The order of the low levels of Li₂H₂⁶⁺ (line with spacings R, 2R/3 and R, R = 1.25 bohr)

Two electrons move in the continuum around fixed nuclei: Li(1), Li(2), H(1) and H(2) lie on a line in that order, with spacings R, 2R/3 and R, where R = 1.25. In atomic units Ĥ = h₁ + h₂ + 1/r₁₂, with h = −∇²/2 − 3/r_Li(1) − 3/r_Li(2) − 1/r_H(1) − 1/r_H(2). Energies omit the nuclear repulsion, 3/0.8333 + 1/1.25 + 9/1.25 + 2·3/2.0833 + 3/3.3333 ≈ 15.380. The point group is C∞v, of whose rotations about the z axis only multiples of 45° are used to sort the states. Levels are numbered 1¹Σ⁺, 2¹Σ⁺, … in each sector. How much of their order can be proved?

Bounds are rounded outwards (lower ones down, upper ones up). Gaps come from the printed numbers.

The states of h below −1.45 are counted by the eigenvalues above 1 of its Birman–Schwinger kernel. Expanding that in 2024 Sturmians, with a bound on the rest, shows that eigenvalue number 32 is at most 0.977, so there are only 31: 11×σ + 6×π + 3×δ + φ. Gaussian orbitals |i⟩ approximate those, and 6×σ + 3×π + δ more allow for correlation. Bounds on their residuals prove h ≥ Σ eᵢ|i⟩⟨i| − 1.45(1 − P), where P projects on all 45. These are the main ones used below, with their radius about the centre of charge, their mean inverse distance from each kind of centre (which shows where they sit) and their e:

orbital | √⟨r²⟩ | ⟨1/r_Li(1)⟩ | ⟨1/r_Li(2)⟩ | ⟨1/r_H(1)⟩ | ⟨1/r_H(2)⟩ | e
1σ | 0.686 | 1.16 | 2.67 | 1.06 | 0.45 | −8.719
2σ | 1.15 | 2.68 | 1.29 | 0.69 | 0.35 | −7.438
3σ | 1.37 | 0.63 | 1.10 | 1.58 | 0.81 | −4.544
1π | 1.25 | 0.80 | 1.01 | 0.72 | 0.41 | −4.272
4σ | 1.5 | 0.86 | 0.97 | 0.66 | 0.39 | −3.540

Without repulsion a configuration has its bare energy, the sum of its e. A state with an electron outside P is only known to lie above −8.719 − 1.45 = −10.169, a ceiling on every bound from these orbitals. Bazley's projection restores part of the repulsion: by Cauchy–Schwarz, 1/r₁₂ is at least the operator that is (Q r₁₂ Q)⁻¹ on a set Q of configurations and 0 elsewhere, so that replacement lowers every level. Here Q holds all 2025 products, and the true Ĥ in the same space gives upper bounds (41 s). Each gap is relative to the level's distance below the one-electron ion at −8.713.

level | leading configuration (uncertified) | its bare energy | lower | upper | gap
1¹Σ⁺ | (1σ)² 88% | −8.719 − 8.719 = −17.438 | −16.097 | −16.024 | 1.0%
1³Σ⁺ | 1σ 2σ over 99% | −8.719 − 7.438 = −16.157 | −15.373 | −15.349 | 0.36%
2¹Σ⁺ | 1σ 2σ 86% | −8.719 − 7.438 = −16.157 | −14.800 | −14.677 | 2.1%
3¹Σ⁺ | (2σ)² 90% | −7.438 − 7.438 = −14.876 | −13.442 | −13.300 | 3.1%
2³Σ⁺ | 1σ 3σ 96% | −8.719 − 4.544 = −13.263 | −12.514 | −12.493 | 0.56%
4¹Σ⁺ | 1σ 3σ 90% | −8.719 − 4.544 = −13.263 | −12.381 | −12.328 | 1.5%
1³Π | 1σ 1π 98% | −8.719 − 4.272 = −12.991 | −12.186 | −12.168 | 0.52%
1¹Π | 1σ 1π 96% | −8.719 − 4.272 = −12.991 | −12.075 | −12.036 | 1.2%
3³Σ⁺ | 1σ 4σ 94% | −8.719 − 3.540 = −12.259 | −11.556 | −11.536 | 0.71%
5¹Σ⁺ | 1σ 4σ 80% | −8.719 − 3.540 = −12.259 | −11.492 | −11.453 | 1.4%
4³Σ⁺ | 2σ 3σ 95% | −7.438 − 4.544 = −11.982 | −11.388 | −11.365 | 0.87%

The same calculation puts every other level at −11.314 or above, so exactly 5·1 + 1·2 + 4·3 + 1·6 = 25 states lie lower, counting each level's spin and spatial degeneracy. The proved order is 1¹Σ⁺ < 1³Σ⁺ < 2¹Σ⁺ < 3¹Σ⁺ < 2³Σ⁺ < 4¹Σ⁺ < 1³Π < 1¹Π < 3³Σ⁺ < 5¹Σ⁺ < 4³Σ⁺.

Separate Temple–Lehmann bounds with correlated Gaussians narrow 1¹Σ⁺ to [−16.028447, −16.028294], 1³Σ⁺ to [−15.3498715, −15.3498369] and 1³Π to [−12.17112, −12.16954].

Where one configuration makes up at least half of both a triplet and a singlet of the same symmetry, the best of these enclosures test Hund's rule. The means are those of the pure configuration in each spin:

configuration | levels | ⟨r₁₂⟩ | ⟨1/r₁₂⟩ | singlet − triplet | lower level
1σ 2σ | 1³Σ⁺, 2¹Σ⁺ | 1.38, 0.955 | 0.804, 1.50 | [0.5498369, 0.6728715] | triplet
1σ 3σ | 2³Σ⁺, 4¹Σ⁺ | 1.48, 1.40 | 0.808, 1.03 | [0.112, 0.186] | triplet
1σ 1π | 1³Π, 1¹Π | 1.38, 1.24 | 0.852, 1.04 | [0.09454, 0.13512] | triplet
1σ 4σ | 3³Σ⁺, 5¹Σ⁺ | 1.57, 1.54 | 0.749, 0.892 | [0.044, 0.103] | triplet